Three strictly correlated electrons in a nanocrystal of 13 cubes

In continuous space, the density ρ is constant on unit cubes, listed with their lowest corners: A (1,0,0) 0.25, B (1,1,0) 0.3, C (0,2,0) 0.35, D (1,2,0) 0.3, E (2,2,0) 0.1, F (0,0,1) 0.35, G (1,0,1) 0.1, H (0,1,1) 0.35, J (1,1,1) 0.1, K (1,2,1) 0.15, L (1,0,2) 0.15, M (0,1,2) 0.15, P (1,0,3) 0.35. Pairs at distance d repel with w = 1/d. V is the least mean repulsion of any plan, a joint distribution of the 3 positions with density ρ.

Bounds on V are rounded outwards (lower ones down, upper ones up). Gaps come from the printed numbers.

With ∫rρ = (3.4, 4.2, 4.2) and ∫r²ρ = 22.300, the mean d² of a pair is at most (22.300 − 46.84/3) ≈ 6.687, which would need a fixed centre of mass. As w is falling and convex in d², V ≥ 1.160.

A plan on cell centres becomes a continuous one, with the same distances, when all particles slide together across their cells. This one gives V ≤ 1.429:
probability | cells | d² | repulsion, rounded
0.1 | ACL | 5, 4, 9 | 0.4472 + 0.5000 + 0.3333 = 1.2805
0.1 | ACM | 5, 6, 5 | 0.4472 + 0.4082 + 0.4472 = 1.3026
0.05 | ADM | 4, 6, 6 | 0.5000 + 0.4082 + 0.4082 = 1.3164
0.15 | BFK | 3, 2, 5 | 0.5774 + 0.7071 + 0.4472 = 1.7317
0.15 | BHP | 2, 10, 6 | 0.7071 + 0.3162 + 0.4082 = 1.4315
0.05 | CEF | 4, 5, 9 | 0.5000 + 0.4472 + 0.3333 = 1.2805
0.05 | CFJ | 5, 3, 2 | 0.4472 + 0.5774 + 0.7071 = 1.7317
0.05 | CJP | 3, 14, 5 | 0.5774 + 0.2673 + 0.4472 = 1.2919
0.1 | DFP | 6, 13, 5 | 0.4082 + 0.2774 + 0.4472 = 1.1328
0.05 | DGH | 5, 3, 2 | 0.4472 + 0.5774 + 0.7071 = 1.7317
0.05 | DHL | 3, 8, 3 | 0.5774 + 0.3536 + 0.5774 = 1.5084
0.05 | DHP | 3, 13, 6 | 0.5774 + 0.2774 + 0.4082 = 1.2630
0.05 | EGH | 6, 6, 2 | 0.4082 + 0.4082 + 0.7071 = 1.5235

For a lower bound, take any plan and round each coordinate up or down at random, independently and without bias, to a mesh of spacing h. That adds a variance of h²/6 on average, so if w″ ≤ κ the repulsion rises by at most κh²/6 for each pair and axis, or 3κh²/2 in all. Lowering 1/d to (3c² − d²)/(2c³) for d < c makes κ = 2/c³. Whatever the plan, each cell's weight goes equally to its corners, giving node occupations m. So for any potential u on the nodes, the rounded plan costs at least the mesh bound, Σmu + min(repulsion − Σu), minimized over all their configurations. For h = 1 and c = 2.6, with an optimal u rounded:
y = 0, z = 0, x = 1, 2: m = 0.03125, 0.03125; u = 0.235, 0.195
y = 1, z = 0, x = 1, 2: m = 0.06875, 0.06875; u = 0.371, 0.314
y = 2, z = 0, x = 0, 1, 2, 3: m = 0.04375, 0.11875, 0.0875, 0.0125; u = 0.283, 0.365, 0.308, 0.15
y = 3, z = 0, x = 0, 1, 2, 3: m = 0.04375, 0.08125, 0.05, 0.0125; u = 0.147, 0.226, 0.185, 0.074
y = 0, z = 1, x = 0, 1, 2: m = 0.04375, 0.0875, 0.04375; u = 0.257, 0.351, 0.285
y = 1, z = 1, x = 0, 1, 2: m = 0.0875, 0.18125, 0.09375; u = 0.388, 0.484, 0.427
y = 2, z = 1, x = 0, 1, 2, 3: m = 0.0875, 0.19375, 0.11875, 0.0125; u = 0.378, 0.467, 0.417, 0.22
y = 3, z = 1, x = 0, 1, 2, 3: m = 0.04375, 0.1, 0.06875, 0.0125; u = 0.24, 0.323, 0.267, 0.129
y = 0, z = 2, x = 0, 1, 2: m = 0.04375, 0.075, 0.03125; u = 0.226, 0.308, 0.247
y = 1, z = 2, x = 0, 1, 2: m = 0.10625, 0.15, 0.04375; u = 0.354, 0.446, 0.383
y = 2, z = 2, x = 0, 1, 2: m = 0.0625, 0.09375, 0.03125; u = 0.338, 0.44, 0.364
y = 3, z = 2, x = 1, 2: m = 0.01875, 0.01875; u = 0.276, 0.225
y = 0, z = 3, x = 1, 2: m = 0.0625, 0.0625; u = 0.168, 0.143
y = 1, z = 3, x = 0, 1, 2: m = 0.01875, 0.08125, 0.0625; u = 0.187, 0.261, 0.214
y = 2, z = 3, x = 0, 1: m = 0.01875, 0.01875; u = 0.182, 0.238
y = 0, z = 4, x = 1, 2: m = 0.04375, 0.04375; u = 0.025, 0
y = 1, z = 4, x = 1, 2: m = 0.04375, 0.04375; u = 0.08, 0.049
Rounded down, Σmu is 0.9520 and the minimum is 0.1655, with particles at (2, 3, 0), (0, 1, 1) and (2, 1, 2).

Finer meshes, with upper bounds from sliding plans across cells of side h (the best of which stands for V in gap/V), give
h | nodes | c | mesh bound | 3κh²/2, rounded up | V ≥ | V ≤ | gap/V | time
1 | 48 | 2.6 | 1.117 | 0.171 | 0.946 | 1.429 | 37% | 0.05 s
1/2 | 221 | 2.2 | 1.222 | 0.071 | 1.151 | 1.310 | 12% | 1 s
None of these lower bounds beats the first one, from the moments.

Averages over the finest plan (uncertified):
one electron in | the others' centre | nearest neighbour
A, around (1.5, 0.5, 0.5) | (1.0, 1.8, 1.6) | 2.0
B, around (1.5, 1.5, 0.5) | (0.9, 1.2, 2.0) | 1.8
C, around (0.5, 2.5, 0.5) | (1.3, 1.0, 1.7) | 2.0
D, around (1.5, 2.5, 0.5) | (1.0, 0.9, 1.8) | 2.0
E, around (2.5, 2.5, 0.5) | (0.8, 1.2, 1.5) | 2.2
F, around (0.5, 0.5, 1.5) | (1.4, 1.9, 1.4) | 2.0
G, around (1.5, 0.5, 1.5) | (1.0, 2.1, 1.2) | 2.0
H, around (0.5, 1.5, 1.5) | (1.7, 1.3, 1.3) | 1.9
J, around (1.5, 1.5, 1.5) | (0.7, 1.5, 1.2) | 1.8
K, around (1.5, 2.5, 1.5) | (0.9, 0.9, 1.1) | 2.0
L, around (1.5, 0.5, 2.5) | (1.1, 1.9, 0.8) | 2.1
M, around (0.5, 1.5, 2.5) | (1.2, 1.5, 0.7) | 2.1
P, around (1.5, 0.5, 3.5) | (1.0, 1.6, 0.9) | 2.6